The three lowest ¹S levels of He, with the repulsion screened at κ = 0.6

Two electrons move in continuous space around a fixed nucleus of charge 2. In atomic units,
H = p₁²/2 + p₂²/2 − 2/r₁ − 2/r₂ + exp(−0.6r₁₂)/r₁₂.
The ¹S sector has L = 0, even parity and symmetry in the positions of 1 and 2. Its continuum starts at E∞ = −2, the 1s energy of He⁺. Enclose its lowest levels E₁ ≤ E₂ ≤ E₃, relative to the binding energies Bₖ = E∞ − Eₖ, taking the bound on E₄ from a homotopy.

Bounds and the final ranges are rounded outwards (lower ends down, upper ends up), but Ritz values along the path to the nearest. Gaps, shortfalls and margins come from the printed numbers, unless stated otherwise.

The start. Dropping exp(−0.6r₁₂)/r₁₂ leaves the hydrogenic H(0), whose lowest ¹S levels are at least −4.0000 (1s²), −2.5000 (1s2s), −2.2223 (1s3s), −2.1250 (1s4s), −2.0800 (1s5s), −2.0556 (1s6s), −2.0409 (1s7s) and −2.0313 (1s8s).

The homotopy. H(t) = H(0) + t × exp(−0.6r₁₂)/r₁₂ increases with t, so a lower bound on a level holds for all later t. Each step picks a t at which level j is still under the known bound ρ on level j + 1, and bounds level j by Temple's inequality, Eⱼ ≥ ⟨H⟩ − σ²/(ρ − ⟨H⟩), for a function of 101 terms with variance σ². It starts from H(0)'s level 7, and rounds each bound down:
t | known | ⟨H(t)⟩ | σ² | new
1 | E₇ ≥ −2.0409 | −2.05069 | 3.32e-6 | E₆ ≥ −2.0511
1 | E₆ ≥ −2.0511 | −2.06926 | 4.79e-5 | E₅ ≥ −2.0719
1 | E₅ ≥ −2.0719 | −2.09952 | 2.645e-4 | E₄ ≥ −2.1091
So the index falls from 7 to 4, and that level's Ritz value at t = 1 is −2.1090.

The lowest Ritz values along the path, in the homotopy's space of 101 terms:
t | E₁ | E₂ | E₃ | E₄ | E₅
0 | −4.0000 | −2.5000 | −2.2222 | −2.1250 | −2.0800
0.25 | −3.8071 | −2.4599 | −2.2114 | −2.1206 | −2.0778
0.5 | −3.6299 | −2.4256 | −2.2015 | −2.1164 | −2.0756
0.75 | −3.4675 | −2.3964 | −2.1926 | −2.1126 | −2.0736
1 | −3.3193 | −2.3713 | −2.1844 | −2.1090 | −2.0717

Temple and Lehmann. Take the bound on E₄ as ρ = −2.1091. No level lies between E₃ and ρ, so (H − E₃)(H + 2.1091) ≥ 0. Any ψ with ⟨H⟩ < −2.1091 and variance σ² then gives E₃ ≥ ⟨H⟩ − σ²/(−2.1091 − ⟨H⟩). Temple's bound uses the third Rayleigh–Ritz function, and Lehmann's the function that maximizes the right-hand side, among
ψ = P(Ω) exp(−2r₁ − 0.73r₂) + P(Ω − 2) exp(−3r₁ − 3r₂) + (1 ↔ 2),
where each P(n) is any polynomial of degree n in r₁, r₂, r₁₂ (absent for n < 0). The table gives the Ritz upper bound, that function's variance, the two lower bounds, and the gap from Lehmann to Ritz.
Ω | terms | Ritz | σ² | Temple | Lehmann | gap/B₃ | seconds
1 | 4 | −0.22 | 9.58 | – | – | – | 0.03
2 | 11 | −2.1278 | 0.401 | −24 | −2.39 | 1.4 | 0.06
3 | 23 | −2.1832 | 0.00651 | −2.272 | −2.209 | 0.14 | 0.1
4 | 42 | −2.1843 | 0.00112 | −2.200 | −2.1875 | 0.017 | 0.3
5 | 69 | −2.184398 | 5.61e-5 | −2.18515 | −2.18473 | 0.0018 | 0.6
6 | 106 | −2.184400 | 8.93e-6 | −2.18452 | −2.184448 | 2.6e-4 | 1
7 | 154 | −2.1844003 | 1.88e-6 | −2.184426 | −2.184412 | 6.3e-5 | 2
Up to Ω = 1 the Ritz value exceeds −2.1091, so no lower bound is given. Interval arithmetic certifies −2.184412 ≤ E₃ ≤ −2.1844003, and the upper bound gives the scale B₃ ≈ 0.1844.

A certificate of 10 terms:
ψ = (1 − 0.57r₂ − 0.26r₂² − 0.022r₂r₁₂ + 0.017r₂⁴) exp(−2r₁ − 0.73r₂) + (0.42 + 0.51r₁₂ − 0.71r₁r₂ + 2.7r₂r₁₂ − 0.57r₁₂²) exp(−3r₁ − 3r₂) + (1 ↔ 2)
has ⟨H⟩ ≈ −2.1839 and σ² ≈ 0.00119. Subtracting 0.00119/0.0748 gives E₃ ≥ −2.200, which is 0.085 B₃ short of the upper bound. Refitting without each term in turn, with unrounded coefficients, multiplies the shortfall by 3.2, 1.5, 2.5, 1.3, 13, 1.7, 1.8, 1.3, 2.9, 1.8.

What mattered for E₃. With the space at Ω = 6 restricted in one way at a time, the unrounded bounds lie this far from the unrounded Ritz value at Ω = 7, in units of B₃:
restriction | terms | Ritz above | Lehmann below
full space | 106 | 7.0e-7 | 2.6e-4
without exp(−3r₁ − 3r₂) | 84 | 5.3e-5 | 0.012
no r₁₂ in P | 37 | 0.0049 | 0.025
even powers of r₁₂ in P | 64 | 6.6e-4 | 0.024
P linear in r₁₂ | 64 | 1.4e-4 | 0.016
P quadratic in r₁₂ | 83 | 4.9e-6 | 0.0022

Level 2. The lower bound on E₃, rounded down, now serves as ρ = −2.185, with
ψ = P(Ω) exp(−2r₁ − 1.4r₂) + P(Ω − 2) exp(−3r₁ − 3r₂) + (1 ↔ 2).
Ω | terms | Ritz | σ² | Temple | Lehmann | gap/B₂ | seconds
1 | 4 | −1.99 | 1.50 | – | – | – | 0.02
2 | 11 | −2.338 | 0.238 | −3.9 | −2.58 | 0.65 | 0.05
3 | 23 | −2.367 | 0.03146 | −2.54 | −2.381 | 0.038 | 0.1
4 | 42 | −2.3710 | 0.00343 | −2.390 | −2.3721 | 0.0030 | 0.2
5 | 69 | −2.37127 | 2.90e-4 | −2.3729 | −2.37140 | 3.5e-4 | 0.6
6 | 106 | −2.371292 | 2.05e-5 | −2.37141 | −2.371313 | 5.7e-5 | 1
7 | 154 | −2.3712934 | 2.64e-6 | −2.371308 | −2.3712991 | 1.5e-5 | 2
Up to Ω = 1 the Ritz value exceeds −2.185, so no lower bound is given. At Ω = 2, by the unrounded values, Lehmann gives up about 0.016 in ⟨H⟩ to cut σ² from 0.238 to 0.0343. So −2.3712991 ≤ E₂ ≤ −2.3712934, and the upper bound gives the scale B₂ ≈ 0.3713.

A certificate of 9 terms:
ψ = (r₂ + 0.79r₁₂ − 0.73r₂² − 0.56r₂r₁₂ − 0.15r₂⁴) exp(−2r₁ − 1.4r₂) + (1.5 + 2.5r₂ + r₂² − 0.49r₁₂²) exp(−3r₁ − 3r₂) + (1 ↔ 2)
has ⟨H⟩ ≈ −2.3657 and σ² ≈ 0.00454. Subtracting 0.00454/0.1807 gives E₂ ≥ −2.391, which is 0.053 B₂ short of the upper bound. Refitted without each term in turn, the shortfall grows by factors of 4.4, 8.4, 2.5, 5.3, 16, 13, 5.0, 1.4, 1.8.

Uncertified moments of three trial functions for E₂, where a cusp is the mean logarithmic slope of ψ at contact:
function | Ritz, Ω = 2 | Lehmann, Ω = 2 | Ritz, Ω = 7
⟨r₁⟩ = ⟨r₂⟩ | 1.947 | 1.822 | 2.337
⟨r₁₂⟩ | 3.257 | 3.026 | 4.011
⟨1/r₁₂⟩ | 0.4171 | 0.4740 | 0.3377
cusp in r₁ (Kato's value: −2) | −2.193 | −2.028 | −2.000
cusp in r₁₂ (Kato's value: 0.5) | 0.278 | 0.401 | 0.496

Level 1. The lower bound on E₂, rounded down, now serves as ρ = −2.372, with
ψ = P(Ω) exp(−2r₁ − 2r₂) + P(Ω − 2) exp(−4.4r₁ − 4.4r₂) + (1 ↔ 2).
Ω | terms | Ritz | σ² | Temple | Lehmann | gap/B₁ | seconds
0 | 1 | −3.1 | 1.019 | −4.5 | −4.5 | 1.1 | 0.01
1 | 3 | −3.309 | 0.123 | −3.45 | −3.374 | 0.049 | 0.02
2 | 8 | −3.3189 | 0.0112 | −3.331 | −3.3250 | 0.0046 | 0.05
3 | 16 | −3.3192 | 0.00217 | −3.3215 | −3.3207 | 0.0011 | 0.09
5 | 47 | −3.3192579 | 7.31e-5 | −3.319336 | −3.319303 | 3.4e-5 | 0.3
7 | 104 | −3.31925877 | 2.61e-6 | −3.3192616 | −3.3192603 | 1.2e-6 | 1
So −3.3192603 ≤ E₁ ≤ −3.31925877, and the upper bound gives the scale B₁ ≈ 1.319.

A certificate of 8 terms:
ψ = (1 + 0.62r₂² − 0.33r₁r₂ + 0.58r₂r₁₂ − 0.11r₁₂²) exp(−2r₁ − 2r₂) + (0.38r₁₂ + 1.9r₂r₁₂ + 3.2r₁r₂r₁₂) exp(−4.4r₁ − 4.4r₂) + (1 ↔ 2)
has ⟨H⟩ ≈ −3.3084 and σ² ≈ 0.0237. Subtracting 0.0237/0.9364 gives E₁ ≥ −3.334, which is 0.011 B₁ short of the upper bound. Refitted without each term in turn, the shortfall grows by factors of 46, 5.8, 4.6, 6.8, 2.1, 1.5, 1.7, 2.3.

Where the slack in E₁ is. By quadrature, each range of the larger distance holds these shares of the Ritz function's probability and variance:
max(r₁, r₂) | probability at Ω = 5 | σ² at Ω = 2 | σ² at Ω = 5
below 0.2 | 0.1% | 10.7% | 8.1%
0.2 to 0.6 | 10.1% | 40.4% | 22.0%
0.6 to 1 | 30.7% | 11.2% | 39.1%
1 to 3 | 58.4% | 36.8% | 29.5%
above 3 | 0.7% | 0.9% | 1.3%

What the starting level buys:
start at t = 0 | steps in t | E₄ ≥ | margin over E₃'s upper bound, in B₃
E₄ ≥ −2.125 | none | −2.125 | 0.32
E₅ ≥ −2.08 | 1 | −2.1093 | 0.41
E₆ ≥ −2.0556 | 1, 1 | −2.1092 | 0.41
E₇ ≥ −2.0409 | 1, 1, 1 | −2.1091 | 0.41
E₈ ≥ −2.0313 | 1, 1, 1, 1 | −2.1091 | 0.41

What follows. One unit of energy is about 27.211 eV, and the approximate values come from the lower ends. The last 2 columns show how far each lower bound falls short of the best upper one, divided by that level's scale.
k | Bₖ | ≈ Bₖ in eV | H(0) | Lehmann
1 | 1.31925877 to 1.31926030 | 35.9 | 0.52 | 1.2e-6
2 | 0.3712934 to 0.3712991 | 10.1 | 0.35 | 1.5e-5
3 | 0.1844003 to 0.1844120 | 5.02 | 0.21 | 6.3e-5
The fourth ¹S level is bound by at most 0.11.